Raising a lower bound for paired electrons, a few operators at a time: 6 electrons in 6 orbitals of uracil with its O1–C2 bond stretched to 2.35 Å

Uracil (C₄H₄N₂O₂, SMILES O=c1cc[nH]c(=O)[nH]1, with its heavy atoms numbered from the left), with its O1–C2 bond stretched from 1.21 to 2.35 Å. It lies in the xy plane. Bond lengths in Å: C3–C4 1.34. We keep 6 electrons in 6 localized RHF/6-31G orbitals, and freeze the other 52. Filled in the mean field: 1 = sp(C2), 2 = πz(C3–C4), 3 = pz(O1). Empty: 4 = pz(C2), 5 = πz*(C3–C4), 6 = p(O1).

We keep only the states in which every orbital is empty or holds a pair (seniority zero), so that each orbital is a pseudospin. Let b_p remove the pair from orbital p, and n_p = b_p†b_p. Operators on different orbitals commute, b_p b_p = 0 and b_p b_p† = 1 − n_p. Then H = Σ ε_p n_p + Σ_(p<q) [V_pq n_p n_q + K_pq (b_p†b_q + b_q†b_p)], where ε is the energy of a pair, V the repulsion of two pairs and K the exchange integral. It is defined by these rounded values, in millihartree, and any others are zero.
ε1 = −3733, ε2 = −2890, ε3 = −3505, ε4 = −2843, ε5 = −1897, ε6 = −3573
V12 = 988, V13 = 1206, V14 = 1810, V15 = 826, V16 = 1304, V23 = 568, V24 = 1139, V25 = 1473, V26 = 638, V34 = 818, V35 = 503, V36 = 2646, V45 = 1012, V46 = 991, V56 = 557
K12 = 5, K13 = 4, K14 = 57, K16 = 77, K24 = 44, K25 = 115, K26 = 1, K34 = 2, K36 = 37, K45 = 15, K46 = 7

E₀ is the lowest energy of this H for 3 pairs. Leaving out states can only raise the energy, so a lower bound for this H is not one for the whole active space. ⟨H⟩ is linear in the moments, the expectation values of normal-ordered products. As H is real, we can take the state to be real, so that a product and its adjoint have the same moment. Minimizing ⟨H⟩ over all values of the moments that meet a chosen set of necessary conditions is a semidefinite program, and gives a lower bound (the moment or sum-of-squares hierarchy, or bootstrap).

The conditions that we impose are:
- Products of occupations have the moments of some probability distribution over determinants with 3 pairs. Any other moment has the box bounds ±0.5.
- The square O†O has ⟨O†O⟩ ≥ 0 for every real combination O of the operators in a chosen basis, so that their moment matrix ⟨A†B⟩ is positive semidefinite. The basis can hold products of b, b† and n on up to two orbitals. The matrix has a block for each change in the number of pairs: b (with nb), b† (with nb†), b†b (with 1, n and nn), bb and b†b†. A moment enters the program when it first appears in H or in a condition, so a larger basis can bring new unknowns. So we test a candidate on the known part of its matrix, leaving out the operators whose products with it are new moments.

This H is small enough to diagonalize, so we do that first. To make a trial state, we take the main kets of the exact lowest state, and optimize and round their amplitudes. This trial state, which we don't normalize, gives an upper bound. Its kets list the orbitals that hold a pair.
ψ = 200|1 2 3⟩ − 63|1 2 6⟩ − 29|1 3 5⟩ − 17|2 3 4⟩ − 12|2 3 6⟩ + 9|1 5 6⟩ − 7|1 3 4⟩ + 5|2 4 6⟩ + 2|3 4 5⟩ + 2|1 4 6⟩ + 2|3 5 6⟩
Its energy is U ≈ −7405.402, and its correlation energy, counted from its first ket, is 39. The orbitals hold 1.98, 1.96, 1.82, 0.02, 0.04 and 0.19 electrons, each rounded separately. By the gap we mean U minus the lower bound, and by a gain or loss a rise or fall of the lower bound. We also use E₀ to judge our progress and decide when to stop.

We start with these operators in the basis:
Block b: b1, b2, b3, b4, b5, b6
The bound is then −7464.3.

At each step we look for single operators or small groups that would rule out the current minimizer, and shortlist them, mainly by cheap estimates that use ψ. We try each candidate by solving again, and keep the one that raises the bound most per operator. Those that we show or work through are picked afterwards: the winner, and a sample that favours large gains and violations. Choices are made before rounding, and ties or very near ties are broken arbitrarily. Gains, losses and computed bounds follow from the rounded gaps, so a very small gain or loss shows as zero. Moments, matrix entries, weights and other diagnostics are each rounded from unrounded values, so they can disagree in the last digits, or show as zero when small. Numbers are computed in floating point unless they are called proved. Proved bounds are rounded outwards, and the windows between them come from the printed numbers, as do percentages. By the minimizer we mean the optimal moments, taken near their analytic centre if they aren't unique.

The dual solution is a certificate: it writes ⟨H⟩ as the bound plus nonnegative terms, such as weighted squares. A term's slack is its value in ψ, so the slacks add up to the gap and show where the bound, or ψ, falls short. In a tight certificate, an operator's square can therefore have a large weight only if the operator nearly annihilates ψ. A certificate's split into squares isn't unique, so squares that we quote in different places can come from different splits.

Step 1. The gap is 58.9. We try 17 candidates.
As a check, we then solve for each operator not yet in block b, with these gains: n1b2 → 1.0; n1b3 → 9.4; n1b4 → 0.0; n1b5 → 0.3; n1b6 → 42.2; n2b1 → 0.9; n2b3 → 0.2; n2b4 → 0.0; n2b5 → 0.0; n2b6 → 0.0; n3b1 → 0.9; n3b2 → 0.0; n3b4 → 0.4; n3b5 → 0.0; n3b6 → 0.0; n4b1 → 0.0; n4b2 → 0.0; n4b3 → 0.0; n4b5 → 0.0; n4b6 → 0.0; n5b1 → 0.0; n5b2 → 0.0; n5b3 → 0.0; n5b4 → 0.0; n5b6 → 0.0; n6b1 → 4.1; n6b2 → 0.0; n6b3 → 0.0; n6b4 → 0.0; n6b5 → 0.0.
The best of these is also the best of our candidates. We keep n1b6. To see why n1b6 and b6 go together, note that n1b6|1 2 6⟩ = b6|1 2 6⟩. So this ket of ψ is annihilated by n1b6 − b6. Its square averages to 0.0038 in ψ, against 0.089 for n1b6 alone. The new certificate has n1b6 in the square of b6 − n1b6 + 0.2 b1, with weight 322.

If a square averages to −v at the minimizer, forcing it up to zero should raise the bound by about kv²/2, where k is its stiffness. A new operator often gains more than that, since it allows other squares too. One extra solve gives the stiffness of every square: 1/k = gᵀ(∇²Φ)⁻¹g, where g is the gradient of that average with respect to the independent moments, and Φ = −μ Σ log det is the interior-point solver's barrier, summed over the blocks and scalar inequalities, at the central path's point with μ = gap/200. These estimates can be a poor guide, so we leave them out at steps where box bounds account for much of the gap, and out of a step's table, or its set of worked examples, if that has an estimate far above the gap.

Step 2. The gap is 16.69. We try 21 candidates, and show 9.
Terms with most slack, taking at most one from each block: the square of b6 − 0.88 n1b6 + 0.47 b4 + 0.25 b1 + … with weight 330 has 8.7; 837⟨n2n3n6⟩ has 2.7.
(a) The minimizer has ⟨b4†b6⟩ = 0.047 (0.00 in ψ; coefficient 14 in ⟨H⟩, counting every term with this moment), ⟨n4n6⟩ = 0.039 (0.00 in ψ), ⟨n4⟩ = 0.039, ⟨n6⟩ = 0.125, ⟨n1n6⟩ = 0.086, ⟨n1n4n6⟩ = 0 and ⟨n1b4†b6⟩ = 0.011. For O = b6 − 0.8 b4 − 0.8 n1b6 − 0.8 n4b6,
⟨O†O⟩ = ⟨n6⟩ + 0.64⟨n4⟩ + 0.64⟨n1n6⟩ + 0.64⟨n4n6⟩ − 1.6⟨b4†b6⟩ − 1.6⟨n1n6⟩ − 1.6⟨n4n6⟩ + 1.28⟨n1b4†b6⟩ + 1.28⟨n1n4n6⟩ = 0.230 (diagonal) − 0.261 (cross terms) = −0.031, against 0.0048 in ψ.
Adding n4b6 would bring in 4 new moments, and give the enlarged matrix the lowest eigenvalue −0.010, whose eigenvector's square has stiffness 60000, which suggests a gain of 3.0. It gains 4.25.
(b) The minimizer has ⟨b1†b3⟩ = 0.29 (0.02 in ψ; coefficient 8 in ⟨H⟩), ⟨n1⟩ = 0.96, ⟨n3⟩ = 0.87 and ⟨n1n3⟩ = 0.875. For O = b3 − n1b3 − 0.3 b1,
⟨O†O⟩ = ⟨n3⟩ + ⟨n1n3⟩ + 0.09⟨n1⟩ − 2⟨n1n3⟩ − 0.6⟨b1†b3⟩ = 0.870 + 0.875 + 0.086 − 1.750 − 0.174 = −0.093, against 0.089 in ψ.
Adding n1b3 would bring in the new moments ⟨n1b2†b3⟩, ⟨n1b3†b4⟩ and ⟨n1b3†b5⟩, and give eigenvalue −0.045 and stiffness 260, so we expect 0.26. It gains 0.86.
Gains from other candidates: n2 and b2†b4 → 0.88; n1b2 → 0.47; n1b5 → 0.17; n6b4 → 4.03; b1† and b2† → 0.79; b1† and n1b2† → 0.79; n1b2† and n2b1† → 0.79.
We keep n4b6.

Step 3. The gap is 12.44. We try 27 candidates, and show 7.
Terms with most slack: the square of b4 + 0.82 b6 − 0.66 n1b6 + 0.31 n4b6 + … with weight 243 has 4.7; 296⟨n2n3n4⟩ has 1.9.
The minimizer has ⟨b1†b2⟩ = −0.30 (0.00 in ψ; coefficient 10 in ⟨H⟩), ⟨n1⟩ = 0.98, ⟨n2⟩ = 0.98 and ⟨n1n2⟩ = 0.96. For O = n1b2† + n2b1†,
⟨O†O⟩ = [⟨n1⟩ − ⟨n1n2⟩] + [⟨n2⟩ − ⟨n1n2⟩] + 2⟨b1†b2⟩ = 0.02 + 0.02 − 0.60 = −0.56, against 0.037 in ψ.
Adding n1b2† and n2b1† would give eigenvalue −0.28 and stiffness 8.7, so we expect 0.34. They gain 0.29. The new minimizer satisfies this square mainly by moving ⟨b1†b2⟩ from −0.30 to −0.02.
Other candidates:
add | lowest eigenvector of the enlarged matrix | eigenvalue −v | eigenvector's square in ψ | k | kv²/2 | gain
b1†b6, n4 | 0.7 n4 + 0.7 b1†b6 | −0.10 | 0.006 | 2000 | 10 | 6.25
n1b3 | 0.7 b3 − 0.6 n1b3 + 0.3 b6 + 0.09 n1b6 + … | −0.011 | 0.0081 | 1100 | 0.07 | 0.27
n4b1 | 0.7 n4b1 + 0.5 n4b6 + 0.4 b6 − 0.1 n1b6 + … | −0.16 | 0.015 | 700 | 9.0 | 6.92
n4b3 | 0.8 n4b3 + 0.4 b6 + 0.3 n4b6 + 0.2 b3 + … | −0.023 | 0.0051 | 430 | 0.11 | 0.27
n4b1†, n4b6† | 0.7 n4b6† + 0.7 n4b1† | −0.12 | 0.007 | 1600 | 12 | 6.41
b1b4, b4b6 | 0.7 b1b4 + 0.7 b4b6 | −0.12 | 0.001 | 1600 | 12 | 6.92
We keep n4b1.

Step 4. The gap is 5.52. We try 23 candidates, and show 10.
Terms with most slack: 2.7(0.5 + ⟨b1†b2⟩) has 1.4; the square of b6 − 0.78 n1b6 − 0.58 n4b6 + 0.16 b4 + … with weight 831 has 1.3.
(a) The minimizer has ⟨b1†b2⟩ = −0.5 (0.00 in ψ; coefficient 10 in ⟨H⟩), ⟨n1⟩ = 0.99, ⟨n2⟩ = 0.98, ⟨n4⟩ = 0.01, ⟨n1n4⟩ = 0, ⟨n2n4⟩ = 0.01 and ⟨n4b1†b2⟩ = 0. For O = b1†b4† + b2†b4†,
⟨O†O⟩ = [1 − ⟨n1⟩ − ⟨n4⟩ + ⟨n1n4⟩] + [1 − ⟨n2⟩ − ⟨n4⟩ + ⟨n2n4⟩] + 2[⟨b1†b2⟩ − ⟨n4b1†b2⟩] = 0.00 + 0.02 − 1.00 = −0.98, against 0.02 in ψ.
Adding b1†b4† and b2†b4† gains 1.33.
(b) The minimizer has ⟨b2†b3⟩ = 0.5 (0.00 in ψ; coefficient 0 in ⟨H⟩), ⟨n3⟩ = 0.90 and ⟨n2n3⟩ = 0.90. For O = b3 − 0.9 n2b3 − 0.5 b2,
⟨O†O⟩ = ⟨n3⟩ + 0.81⟨n2n3⟩ + 0.25⟨n2⟩ − 1.8⟨n2n3⟩ − ⟨b2†b3⟩ = 0.90 + 0.73 + 0.25 − 1.62 − 0.50 = −0.24, against 0.27 in ψ.
Adding n2b3 would bring in 7 new moments. It gains 0.31.
(c) The minimizer has ⟨n2n5⟩ = 0.0062 (0.000 in ψ), ⟨n5⟩ = 0.0219 and ⟨b2†b5⟩ = −0.147. For O = b5 − 0.6 n2b5 + 0.15 b2,
⟨O†O⟩ = ⟨n5⟩ + 0.36⟨n2n5⟩ + 0.0225⟨n2⟩ − 1.2⟨n2n5⟩ + 0.3⟨b2†b5⟩ = 0.0219 + 0.0022 + 0.0221 − 0.0074 − 0.0441 = −0.0053, against 0.00005 in ψ.
Adding n2b5 would bring in 7 new moments. It gains 1.34.
Gains from other candidates: the constant, b1†b2 and n2 → 1.31; n1b2 → 1.02; n2b1 → 1.07; n3b2 → 0.14; b1† and b2† → 1.31; b2† and n2b1† → 1.31; n1b2† and n2b1† → 1.31.
We keep n2b5. The new certificate has n2b5 in the square of n2b5 − b5 − 0.15 b2, with weight 334.

Step 5. The gap is 4.18. We try 25 candidates, and show 8.
(a) The minimizer has ⟨b1†b2⟩ = −0.5 (0.00 in ψ; coefficient 10 in ⟨H⟩), ⟨n1⟩ = 0.99, ⟨n2⟩ = 0.98, ⟨n4⟩ = 0.01, ⟨n1n4⟩ = 0.00, ⟨n2n4⟩ = 0.00 and ⟨n4b1†b2⟩ = 0.00. For O = b1†b4† + b2†b4†,
⟨O†O⟩ = [1 − ⟨n1⟩ − ⟨n4⟩ + ⟨n1n4⟩] + [1 − ⟨n2⟩ − ⟨n4⟩ + ⟨n2n4⟩] + 2[⟨b1†b2⟩ − ⟨n4b1†b2⟩] = 0.00 + 0.01 − 1.00 = −0.99, against 0.02 in ψ.
Adding b1†b4† and b2†b4† gains 1.22.
(b) The minimizer has ⟨n1n2⟩ = 0.97. For O = n1b2† + n2b1†,
⟨O†O⟩ = [⟨n1⟩ − ⟨n1n2⟩] + [⟨n2⟩ − ⟨n1n2⟩] + 2⟨b1†b2⟩ = 0.02 + 0.01 − 1.00 = −0.97, against 0.04 in ψ.
Adding n1b2† and n2b1† gains 1.21.
Gains from other candidates: n1, b1†b2 and n1n2 → 1.21; n1b2 → 1.02; n2b1 → 0.94; n2b3 → 0.31; n3b2 → 0.15; b1† and n1b2† → 1.21.
We keep n1b2. Note that n1b2|1 2 3⟩ = b2|1 2 3⟩. So this ket of ψ is annihilated by n1b2 − b2. Its square averages to 0.010 in ψ, against 1.0 for n1b2 alone. The new certificate has n1b2 in the square of b2 − n1b2 − 0.45 n2b5 + 0.15 n4b1 + …, with weight 13.

Step 6. The gap is 3.16. We try 26 candidates, and show 7.
The off-diagonal moments that lower the minimizer's energy most, relative to ψ, are ⟨b2†b4⟩ = −0.055 (−0.034 in ψ; coefficient 88 in ⟨H⟩), ⟨b1†b3⟩ = −0.13 (0.02 in ψ; coefficient 8 in ⟨H⟩) and ⟨b1†b2⟩ = −0.10 (0.00 in ψ; coefficient 10 in ⟨H⟩).
add | eigenvector | −v | in ψ | k | kv²/2 | gain
n2b1 | 0.5 b2 − 0.5 n1b2 + 0.5 b1 − 0.5 n2b1 + … | −0.041 | 0.011 | 930 | 0.78 | 0.20
n3b2 | 0.7 n3b2 − 0.4 b2 − 0.4 n1b2 + 0.4 b3 | −0.12 | 0.21 | 28 | 0.20 | 0.15
n6b1 | 0.6 b6 − 0.6 n1b6 − 0.4 n4b6 − 0.04 n6b1 + … | −0.00016 | 0.00010 | 50000000 | 0.64 | 0.38
b2†, b3† | 0.7 b2† − 0.7 b3† | −0.44 | 0.053 | 12 | 1.2 | 0.28
b3†, n3b2† | 0.7 n3b2† − 0.7 b3† | −0.45 | 0.051 | 12 | 1.2 | 0.31
n2b3†, n3b2† | 0.7 n3b2† − 0.7 n2b3† | −0.46 | 0.051 | 12 | 1.3 | 0.31
b1†b4†, b2†b4† | 0.7 b1†b4† + 0.7 b2†b4† | −0.084 | 0.011 | 230 | 0.81 | 0.21
We keep n6b1.

Step 7. The gap is 2.775. We try 26 candidates.
As a check, we then solve for each operator not yet in block b, with these gains: n1b3 → 0.159; n1b4 → 0.108; n1b5 → 0.011; n2b1 → 0.194; n2b3 → 0.323; n2b4 → 0.213; n2b6 → 0.106; n3b1 → 0.188; n3b2 → 0.150; n3b4 → 0.000; n3b5 → 0.000; n3b6 → 0.019; n4b2 → 0.156; n4b3 → 0.110; n4b5 → 0.001; n5b1 → 0.000; n5b2 → 0.000; n5b3 → 0.000; n5b4 → 0.000; n5b6 → 0.000; n6b2 → 0.013; n6b3 → 0.042; n6b4 → 0.074; n6b5 → 0.105.
The best of these is also the best of our candidates. We keep n2b3. Note that n2b3|1 2 3⟩ = b3|1 2 3⟩. So this ket of ψ is annihilated by n2b3 − b3. Its square averages to 0.020 in ψ, against 0.89 for n2b3 alone. The new certificate has n2b3 in the square of b3 − n2b3 − 0.14 b2 + 0.12 n1b2, with weight 16.

Step 8. The gap is 2.452. We try 23 candidates, and show 9.
Terms with most slack: the square of b4 + 0.24 b6 + 0.16 b2 + 0.12 b5 + … with weight 378 has 0.8; 433⟨n1n3n4⟩ has 0.5.
add | eigenvector | −v | in ψ | k | kv²/2 | gain
n1b4 | 0.8 n1b4 + 0.5 b4 + 0.05 n1b2 + 0.05 b1 + … | −0.0025 | 0.0017 | 23000 | 0.072 | 0.090
n2b1 | 0.5 b2 − 0.5 n1b2 + 0.5 b1 − 0.5 n2b1 + … | −0.037 | 0.010 | 590 | 0.40 | 0.167
n2b4 | 0.7 b4 − 0.5 n2b4 + 0.4 n1b2 − 0.3 b2 + … | −0.0028 | 0.0020 | 71000 | 0.28 | 0.186
n2b6 | 0.8 n2b6 + 0.4 n1b6 + 0.2 b6 + 0.2 n2b3 + … | −0.028 | 0.0069 | 770 | 0.30 | 0.546
n3b1 | 0.6 n1b6 + 0.5 b1 − 0.5 n3b1 − 0.3 n6b1 + … | −0.020 | 0.0059 | 530 | 0.11 | 0.161
n4b3 | 0.7 n4b3 + 0.5 b6 + 0.4 n4b6 + 0.09 n2b3 + … | −0.045 | 0.0039 | 370 | 0.37 | 0.184
n1b2†, n2b1† | 0.7 n2b1† + 0.7 n1b2† | −0.070 | 0.018 | 210 | 0.51 | 0.165
b1†b4†, b2†b4† | 0.7 b1†b4† + 0.7 b2†b4† | −0.074 | 0.011 | 190 | 0.52 | 0.182
b1†b6†, b3†b6† | 0.7 b1†b6† + 0.7 b3†b6† | −0.11 | 0.003 | 25 | 0.15 | 0.161
We keep n2b6. Note that n2b6|1 2 6⟩ = b6|1 2 6⟩. So this ket of ψ is annihilated by n2b6 − b6. Its square averages to 0.0020 in ψ, against 0.091 for n2b6 alone. The new certificate has n2b6 in the square of b6 − 0.76 n1b6 − 0.66 n2b6 − 0.62 n4b6 + …, with weight 98.

Step 9. The gap is 1.906. We try 23 candidates, and show 10.
(a) The minimizer has ⟨b1†b3⟩ = −0.151 (0.02 in ψ; coefficient 8 in ⟨H⟩), ⟨n1⟩ = 0.99, ⟨n3⟩ = 0.91, ⟨n1n3⟩ = 0.896, ⟨n1n6⟩ = 0.091 and ⟨n1b3†b6⟩ = −0.283. For O = n1b6 + 0.5 b1 − 0.5 n3b1 + 0.4 b3,
⟨O†O⟩ = ⟨n1n6⟩ + 0.25⟨n1⟩ + 0.25⟨n1n3⟩ + 0.16⟨n3⟩ + 0.8⟨n1b3†b6⟩ − 0.5⟨n1n3⟩ + 0.4⟨b1†b3⟩ = 0.708 (diagonal) − 0.735 (cross terms) = −0.027, against 0.037 in ψ.
Adding n3b1 would bring in 7 new moments, and give eigenvalue −0.026 and stiffness 440, so we expect 0.15. It gains 0.196.
(b) The minimizer has ⟨n6⟩ = 0.09, ⟨n3n6⟩ = 0.00 and ⟨n6b1†b3⟩ = −0.02. For O = b1†b6† + b3†b6†,
⟨O†O⟩ = [1 − ⟨n1⟩ − ⟨n6⟩ + ⟨n1n6⟩] + [1 − ⟨n3⟩ − ⟨n6⟩ + ⟨n3n6⟩] + 2[⟨b1†b3⟩ − ⟨n6b1†b3⟩] = 0.01 + 0.00 − 0.26 = −0.25, against 0.006 in ψ.
Adding b1†b6† and b3†b6† would give eigenvalue −0.12 and stiffness 23, so we expect 0.17. They gain 0.171.
(c) The minimizer has ⟨n1b2†b4⟩ = −0.061 (−0.034 in ψ; coefficient 0 in ⟨H⟩), ⟨n1n4⟩ = 0.0001 (0.0012 in ψ) and ⟨n1n2⟩ = 0.97. For O = b1b4 + 0.06 b1b2,
⟨O†O⟩ = ⟨n1n4⟩ + 0.0036⟨n1n2⟩ + 0.12⟨n1b2†b4⟩ = 0.0001 + 0.0035 − 0.0073 = −0.0037, against 0.00062 in ψ.
Adding b1b2 and b1b4 would give eigenvalue −0.0037 and stiffness 41000, so we expect 0.28. They gain 0.170.
Gains from other candidates: b4†b2 and n1n4 → 0.170; n1b4 → 0.182; n3b2 → 0.036; n6b3 → 0.011; b1†, n1b3† and n1b6† → 0.259; b1†b4†, b3†b4† and b4†b6† → 0.376; b2†b4† and b2†b5† → 0.137.
We keep n3b1. Note that n3b1|1 2 3⟩ = b1|1 2 3⟩. So this ket of ψ is annihilated by n3b1 − b1. Its square averages to 0.089 in ψ, against 0.90 for n3b1 alone. The new certificate has n3b1 in the square of b1 − n3b1 − n6b1 + …, with weight 1083.

Step 10. The gap is 1.710. We try 24 candidates, and show 7.
Terms with most slack: the square of b4 + 0.35 b6 − 0.28 n1b6 − 0.17 n4b6 + … with weight 594 has 0.64; 419⟨n1n3n4⟩ has 0.45.
add | eigenvector | −v | in ψ | k | kv²/2 | gain
n1b4 | 0.8 n1b4 + 0.5 b4 + 0.05 n1b2 + 0.04 b2 + … | −0.0056 | 0.0015 | 14000 | 0.22 | 0.160
n3b6 | 0.9 n3b6 + 0.3 n2b6 + 0.3 b6 + 0.3 n4b1 + … | −0.00081 | 0.00070 | 15000 | 0.005 | 0.007
n4b3 | 0.7 n4b6 + 0.5 n4b3 + 0.5 b6 + 0.3 b3 + … | −0.0021 | 0.0019 | 230 | 0.001 | 0.005
n6b3 | 0.9 n6b3 + 0.2 n6b1 + 0.2 b6 + 0.2 b3 + … | −0.0068 | 0.025 | 400 | 0.009 | 0.016
b2†, n2b3†, n2b6† | 0.7 n2b3† − 0.7 b2† + 0.2 n2b6† | −0.10 | 0.012 | 29 | 0.15 | 0.056
b1b2, b1b4 | b1b4 + 0.06 b1b2 | −0.0034 | 0.00079 | 38000 | 0.22 | 0.150
b2†b4†, b2†b5† | 0.9 b2†b5† − 0.3 b2†b4† | −0.0025 | 0.00025 | 59000 | 0.18 | 0.109
We keep n1b4.

Step 11. The gap is 1.550. We try 22 candidates, and show 10.
(a) The minimizer has ⟨n2n3n6⟩ = 0 (0.0032 in ψ), ⟨n3n6⟩ = 0.0016 (0.0033 in ψ), ⟨n1n3⟩ = 0.90, ⟨n2n3⟩ = 0.88, ⟨n2n6⟩ = 0.095, ⟨n3b1†b6⟩ = −0.057, ⟨n2b3†b6⟩ = −0.282 and ⟨n2n3b1†b6⟩ = −0.058. For O = n3b6 + 0.6 n2b6 + 0.2 n2b3 + 0.1 n3b1,
⟨O†O⟩ = ⟨n3n6⟩ + 0.36⟨n2n6⟩ + 0.04⟨n2n3⟩ + 0.01⟨n1n3⟩ + 1.2⟨n2n3n6⟩ + 0.2⟨n3b1†b6⟩ + 0.24⟨n2b3†b6⟩ + 0.12⟨n2n3b1†b6⟩ = 0.0800 (diagonal) − 0.0860 (cross terms) = −0.0060, against 0.00028 in ψ.
Adding n3b6 would bring in 6 new moments, and give eigenvalue −0.0052 and stiffness 65000, so we expect 0.88. It gains 0.927.
(b) For O = b3b6 + 0.06 b1b3,
⟨O†O⟩ = ⟨n3n6⟩ + 0.0036⟨n1n3⟩ + 0.12⟨n3b1†b6⟩ = 0.0016 + 0.0032 − 0.0068 = −0.0020, against 0.00001 in ψ.
Adding b1b3 and b3b6 would give eigenvalue −0.0020 and stiffness 610000, so we expect 1.2. They gain 0.920.
(c) The minimizer has ⟨n6⟩ = 0.099 (0.093 in ψ) and ⟨b4†b6⟩ = 0.0068 (0.0046 in ψ; coefficient 14 in ⟨H⟩). For A = b1†b6† and B = b1†b4†,
⟨A†A⟩ = 1 − ⟨n1⟩ − ⟨n6⟩ + ⟨n1n6⟩ = 0
⟨A†B⟩ = ⟨b4†b6⟩ − ⟨n1b4†b6⟩ = 0.0048, ⟨B†B⟩ = 1 − ⟨n1⟩ − ⟨n4⟩ + ⟨n1n4⟩ = 0.002
So O = A − 0.9B has ⟨O†O⟩ = −0.0070, against 0.00085 in ψ.
Adding b1†b4† and b1†b6† would give eigenvalue −0.0041 and stiffness 100000, so we expect 0.84. They gain 0.743.
Gains from other candidates: b6†b1 and n3n6 → 0.920; n1b5 → 0.164; n3b2 → 0.019; n4b3 → 0.407; n6b3 → 0.019; n4b3† and n4b6† → 0.391; b1†b4† and b4†b6† → 0.841.
We keep n3b6.

Step 12. The gap is 0.623. We try 23 candidates, and show 10.
Terms with most slack: the square of n1b4 − 0.89 n2b6 − 0.88 b4 − 0.87 b6 + … with weight 49 has 0.40.
add | eigenvector | −v | in ψ | k | kv²/2 | gain
b2†b1, b3†b1, b6†b1 | 0.7 b3†b1 − 0.7 b2†b1 + 0.2 b6†b1 | −0.10 | 0.012 | 56 | 0.28 | 0.074
n1b5 | 0.8 n1b5 + 0.5 b5 + 0.1 n1b2 + 0.08 b2 + … | −0.00022 | 0.000011 | 26000 | 0.001 | 0.000
n3b2 | 0.5 n2b3 − 0.5 n3b2 − 0.5 b3 + 0.3 b2 + … | −0.053 | 0.032 | 130 | 0.18 | 0.058
n3b4 | 0.6 b4 − 0.5 n3b4 + 0.4 n1b4 − 0.2 n2b3 + … | −0.0013 | 0.0015 | 120000 | 0.10 | 0.097
n3b5 | 0.6 b5 − 0.5 n3b5 − 0.4 n2b3 + 0.4 b3 + … | −0.0058 | 0.0049 | 10000 | 0.17 | 0.054
n5b3 | 0.6 b3 − 0.6 n2b3 − 0.4 n5b3 + 0.4 b5 + … | −0.0046 | 0.0042 | 11000 | 0.12 | 0.056
n5b6 | 0.7 n2b6 + 0.5 n5b6 − 0.4 b6 − 0.3 n1b6 + … | −0.0011 | 0.0012 | 89000 | 0.054 | 0.078
n2b3†, n3b2† | 0.8 n3b2† − 0.6 n2b3† | −0.080 | 0.045 | 55 | 0.18 | 0.050
n2b3†, n3b2†, n2b6† | 0.7 n2b3† − 0.7 n3b2† + 0.2 n2b6† | −0.12 | 0.010 | 57 | 0.41 | 0.079
b2†b3†, b2†b5† | 0.7 b2†b5† + 0.7 b2†b3† | −0.017 | 0.0015 | 2400 | 0.35 | 0.072
We keep n3b4. The new certificate has n3b4 in the square of n3b6 + 0.64 n3b4 − 0.5 b4 + 0.17 b6 + …, with weight 282.

Step 13. The gap is 0.526. We try 19 candidates, and show 8.
(a) The minimizer has ⟨n6b1†b3⟩ = −0.024 (0.02 in ψ; coefficient 0 in ⟨H⟩), ⟨n1n3⟩ = 0.90, ⟨n1n6⟩ = 0.09, ⟨n3n6⟩ = 0.00, ⟨n1b3†b6⟩ = −0.29 and ⟨n3b1†b6⟩ = −0.05. For O = b1b6 + b3b6 + 0.4 b1b3,
⟨O†O⟩ = ⟨n1n6⟩ + ⟨n3n6⟩ + 0.16⟨n1n3⟩ + 2⟨n6b1†b3⟩ + 0.8⟨n1b3†b6⟩ + 0.8⟨n3b1†b6⟩ = 0.090 + 0.000 + 0.144 − 0.048 − 0.232 − 0.040 = −0.086, against 0.0006 in ψ.
Adding b1b3, b1b6 and b3b6 would give eigenvalue −0.039 and stiffness 190, so we expect 0.14. They gain 0.205.
(b) The minimizer has ⟨n1⟩ = 0.990, ⟨n6⟩ = 0.096, ⟨n1n3⟩ = 0.897, ⟨n1n6⟩ = 0.093 and ⟨b1†b6⟩ = −0.05. For O = n1b3† + n6b1† + 0.4 n1b6†,
⟨O†O⟩ = [⟨n1⟩ − ⟨n1n3⟩] + [⟨n6⟩ − ⟨n1n6⟩] + 0.16[⟨n1⟩ − ⟨n1n6⟩] + 2⟨n6b1†b3⟩ + 0.8⟨n1b3†b6⟩ + 0.8⟨b1†b6⟩ = 0.093 + 0.003 + 0.144 − 0.048 − 0.232 − 0.040 = −0.080, against 0.0011 in ψ.
Adding n1b3†, n1b6† and n6b1† would give eigenvalue −0.038 and stiffness 190, so we expect 0.14. They gain 0.205.
Gains from other candidates: b1†b6, b3†b6 and n1n3 → 0.200; n1b3 → 0.013; n2b1 → 0.053; n4b2 → 0.043; n1b6†, n6b1† and n6b3† → 0.200; b1†b4†, b3†b4† and b4†b6† → 0.199.
We keep b1b3, b1b6 and b3b6.

Step 14. The gap is 0.321. We try 22 candidates, and show 6.
Terms with most slack: the square of n1b4 − 0.67 b4 − 0.26 n2b6 − 0.22 b2 + … with weight 276 has 0.22.
add | eigenvector | −v | in ψ | k | kv²/2 | gain
b1†b6, b2†b6 | 0.7 b2†b6 + 0.7 b1†b6 | −0.021 | 0.0031 | 1000 | 0.22 | 0.081
n2b1 | 0.5 b2 − 0.5 n1b2 − 0.5 n2b1 + 0.4 b1 + … | −0.027 | 0.011 | 590 | 0.22 | 0.132
n2b4 | 0.6 n2b4 − 0.5 b4 − 0.3 n1b2 + 0.3 b2 + … | −0.0014 | 0.0014 | 85000 | 0.083 | 0.093
n3b2 | 0.5 n2b3 − 0.5 b3 − 0.4 n2b6 − 0.3 n3b2 + … | −0.0015 | 0.018 | 150 | <0.001 | 0.013
n6b1†, n6b2† | 0.7 n6b2† + 0.7 n6b1† | −0.021 | 0.0031 | 1000 | 0.22 | 0.081
b1†b3†, b2†b3† | 0.7 b1†b3† + 0.7 b2†b3† | −0.023 | 0.0014 | 1100 | 0.29 | 0.091
We keep n2b1.

In tables, O combines the new operators, and perhaps some already in the basis, so that its square has a negative average at the minimizer.

Steps 15 to 17, showing only what we keep:
step | gap | add | O | ⟨O†O⟩ | in ψ | gain
15 | 0.189 | n5b1 | b5 − 0.54 b1 + 0.54 n2b1 + 0.5 n5b1 + 0.15 n1b2 | −0.0017 | 0.00091 | 0.030
16 | 0.159 | n5b6 | b6 − n2b6 − n5b6 − 0.1 b5 | −0.00022 | 0.00029 | 0.019
17 | 0.140 | b1b2, b1b4, b2b4 | b1b4 + b2b4 + 0.1 b1b2 | −0.010 | 0.0004 | 0.060

With 21 operators added, the bound is −7405.482 and the gap is 0.080. We stop here, because little is left to gain in this way.

Gains from completing one block: b†b → 0.030; b → 0.029; b† → 0.030; bb → 0.017; b†b† → 0.021.
Putting every allowed operator into the basis would leave a gap of 0.050.

The sum-of-squares certificate for the conditions that we chose, rounded to rational numbers and verified in exact arithmetic, proves E₀ ≥ −7405.483. These are some of its main squares:
weight | operator | slack
1107 | n2b5 − 0.16 b5 + … | 0.001
1051 | n3b6 − 0.21 n6b1 + 0.21 n4b1 + 0.21 n2b1 + … | 0.013
826 | n1b4 − 0.66 b4 + 0.26 n4b1 − 0.17 n3b1 + … | 0.011
754 | b5 + 0.15 b2 + … | 0.018
695 | b1b4 + 0.04 b1b2 + … | 0.002
7.5 | b1b6 + 0.78 b3b6 + 0.36 b1b3 | 0.0001

With the trial state, we have proved −7405.483 ≤ E₀ ≤ −7405.402, a window of 0.081, or 0.21% of ψ's correlation energy. Our earlier diagonalization gave E₀ ≈ −7405.452, so the lower bound is off by 0.031 and the upper by 0.050.